A ground-state mean from energy bounds: the transverse-field Ising model on an infinite decorated chain of three sites per cell

Each site has a spin ½ with Pauli matrices X, Y, Z, and a string is a product of these. H is the sum of h over all shifts of the site numbers by multiples of 3. Its ground-state energy is e₀ for each copy of h. Enclose ⟨O⟩ in any ground state that those shifts leave unchanged, for
  (a) h = −2Z₁Z₂ − 3Z₂Z₃ − 3Z₂Z₅ − 2Z₂Z₆ − 2Z₃Z₄ − 2Z₃Z₆ − 3X₁ − 3X₂ − 2X₃
    O = X₂
  (b) h = 3Z₁Z₂ + 3Z₂Z₃ + 3Z₂Z₅ − 2Z₂Z₆ + 3Z₃Z₄ + 2Z₃Z₆ − 3X₁ − X₂ − X₃
    O = −Z₁Z₂ − Z₂Z₃ − Z₂Z₅ + Z₂Z₆ − Z₃Z₄ − Z₃Z₆

Bounds are rounded outwards (lower ones down, upper ones up). Percentages come from the rounded numbers as printed.

(a) For an upper bound, take these blocks side by side (unnormalized, with Z = 1 on ↑), repeated every three sites:
  |↑⟩ + 3|↓⟩ on site 1, with ⟨X₁⟩ = 3/5, ⟨Z₁⟩ = −4/5
  |↑↓⟩ + |↓↑⟩ + 7|↓↓⟩ on sites 2 and 3, with ⟨X₂⟩ = ⟨X₃⟩ = 14/51, ⟨Z₂⟩ = ⟨Z₃⟩ = −49/51, ⟨Z₂Z₃⟩ = 47/51
A term's mean is the product of its parts' means in the blocks. This gives ⟨h⟩ = −2·(−4/5)·(−49/51) − 3·(47/51) − 3·(−49/51)·(−49/51) − 2·(−49/51)·(−49/51) − 2·(−49/51)·(−4/5) − 2·(−49/51)·(−49/51) − 3·(3/5) − 3·(14/51) − 2·(14/51) ≤ −15.4735.

From here on, consider only states that H's shifts leave unchanged, so that a string and its shifts have the same mean. If K = h + λO has ⟨K⟩ ≥ L in every such state, then in a ground state λ⟨O⟩ is at least L minus the trial energy.

For λ = 3, K = −2Z₁Z₂ − 3Z₂Z₃ − 3Z₂Z₅ − 2Z₂Z₆ − 2Z₃Z₄ − 2Z₃Z₆ − 3X₁ − 2X₃. On any set of mutually anticommuting strings P, Σ⟨P⟩² ≤ 1, because the operator Σ⟨P⟩P has the mean Σ⟨P⟩² and squares to that same number. These inequalities can be added with weights. The weighted sets
  5 × {Z₁Z₂, X₁}
  6 × {Z₂Z₃, X₃}
  5 × {Z₃Z₄, X₄}
  6 × {Z₂Z₅}
  4 × {Z₂Z₆, X₆}
  4 × {Z₃Z₆, X₃}
add up to 5⟨Z₁Z₂⟩² + 6⟨Z₂Z₃⟩² + 6⟨Z₂Z₅⟩² + 4⟨Z₂Z₆⟩² + 5⟨Z₃Z₄⟩² + 4⟨Z₃Z₆⟩² + 10⟨X₁⟩² + 14⟨X₃⟩² ≤ 30. By Cauchy–Schwarz, with each squared coupling divided by its coefficient in that sum,
  ⟨K⟩² ≤ 30·(4/5 + 9/6 + 9/6 + 4/4 + 4/5 + 4/4 + 9/10 + 4/14) = 1635/7,
so ⟨O⟩ ≥ (−√(1635/7) + 15.4735)/3 ≥ 0.063.

For λ = −4, K = −2Z₁Z₂ − 3Z₂Z₃ − 3Z₂Z₅ − 2Z₂Z₆ − 2Z₃Z₄ − 2Z₃Z₆ − 3X₁ − 7X₂ − 2X₃. The weighted sets
  4 × {Z₁Z₂, X₁}
  6 × {Z₂Z₃, X₂}
  1 × {Z₃Z₄, X₃}
  3 × {Z₃Z₄, X₄}
  6 × {Z₂Z₅, X₂}
  4 × {Z₂Z₆, X₂}
  4 × {Z₃Z₆, X₃}
add up to 4⟨Z₁Z₂⟩² + 6⟨Z₂Z₃⟩² + 6⟨Z₂Z₅⟩² + 4⟨Z₂Z₆⟩² + 4⟨Z₃Z₄⟩² + 4⟨Z₃Z₆⟩² + 7⟨X₁⟩² + 16⟨X₂⟩² + 5⟨X₃⟩² ≤ 28. By Cauchy–Schwarz,
  ⟨K⟩² ≤ 28·(4/4 + 9/6 + 9/6 + 4/4 + 4/4 + 4/4 + 9/7 + 49/16 + 4/5) = 6803/20,
so ⟨O⟩ ≤ (√(6803/20) − 15.4735)/4 ≤ 0.743.

Hence 0.063 ≤ ⟨O⟩ ≤ 0.743, which is 34% of [−1, 1]. Numerically (uncertified, on a ring of 12 sites) ⟨O⟩ ≈ 0.240.

(b) For an upper bound, start from the uniform mixture with Z₁Z₂ = Z₂Z₃ = Z₃Z₄ = −1, repeated every three sites. With c = cos θ and s = sin θ, U = exp(iθG/2) has U†PU = cP + i·sPG if P anticommutes with G. Apply U, with all its repeats, for
  G = Y₁Z₂, c₁ = 15/17, s₁ = 8/17
Only products of the fixed strings have nonzero means in the starting state, so ⟨Z₁Z₂⟩ = ⟨Z₃Z₄⟩ = −c₁ = −15/17, ⟨Z₂Z₃⟩ = ⟨Z₂Z₅⟩ = ⟨Z₃Z₆⟩ = −1, ⟨Z₂Z₆⟩ = 1, ⟨X₁⟩ = s₁ = 8/17, ⟨X₂⟩ = ⟨X₃⟩ = 0. This gives ⟨h⟩ = 3·(−15/17) + 3·(−1) + 3·(−1) − 2 + 3·(−15/17) + 2·(−1) − 3·(8/17) = −284/17 ≤ −16.7058.

For λ = 1, K = 2Z₁Z₂ + 2Z₂Z₃ + 2Z₂Z₅ − Z₂Z₆ + 2Z₃Z₄ + Z₃Z₆ − 3X₁ − X₂ − X₃. The weighted sets
  5 × {Z₁Z₂, X₁}
  2 × {Z₂Z₃, X₂}
  2 × {Z₂Z₃, X₃}
  5 × {Z₃Z₄, X₄}
  4 × {Z₂Z₅, X₂}
  2 × {Z₂Z₆, X₆}
  2 × {Z₃Z₆, X₃}
add up to 5⟨Z₁Z₂⟩² + 4⟨Z₂Z₃⟩² + 4⟨Z₂Z₅⟩² + 2⟨Z₂Z₆⟩² + 5⟨Z₃Z₄⟩² + 2⟨Z₃Z₆⟩² + 10⟨X₁⟩² + 6⟨X₂⟩² + 6⟨X₃⟩² ≤ 22. By Cauchy–Schwarz,
  ⟨K⟩² ≤ 22·(4/5 + 4/4 + 4/4 + 1/2 + 4/5 + 1/2 + 9/10 + 1/6 + 1/6) = 385/3,
so ⟨O⟩ ≥ (−√(385/3) + 16.7058) ≥ 5.377.

For λ = −3, K = 6Z₁Z₂ + 6Z₂Z₃ + 6Z₂Z₅ − 5Z₂Z₆ + 6Z₃Z₄ + 5Z₃Z₆ − 3X₁ − X₂ − X₃. The weighted sets
  5 × {Z₁Z₂, X₁}
  4 × {Z₂Z₃, X₂}
  1 × {Z₂Z₃, X₃}
  5 × {Z₃Z₄, X₄}
  5 × {Z₂Z₅, X₂}
  4 × {Z₂Z₆, X₆}
  4 × {Z₃Z₆, X₃}
add up to 5⟨Z₁Z₂⟩² + 5⟨Z₂Z₃⟩² + 5⟨Z₂Z₅⟩² + 4⟨Z₂Z₆⟩² + 5⟨Z₃Z₄⟩² + 4⟨Z₃Z₆⟩² + 10⟨X₁⟩² + 9⟨X₂⟩² + 9⟨X₃⟩² ≤ 28. By Cauchy–Schwarz,
  ⟨K⟩² ≤ 28·(36/5 + 36/5 + 36/5 + 25/4 + 36/5 + 25/4 + 9/10 + 1/9 + 1/9) = 53452/45,
so ⟨O⟩ ≤ (√(53452/45) − 16.7058)/3 ≤ 5.920.

Hence 5.377 ≤ ⟨O⟩ ≤ 5.920, which is 4.5% of [−6, 6]. Numerically ⟨O⟩ ≈ 5.756.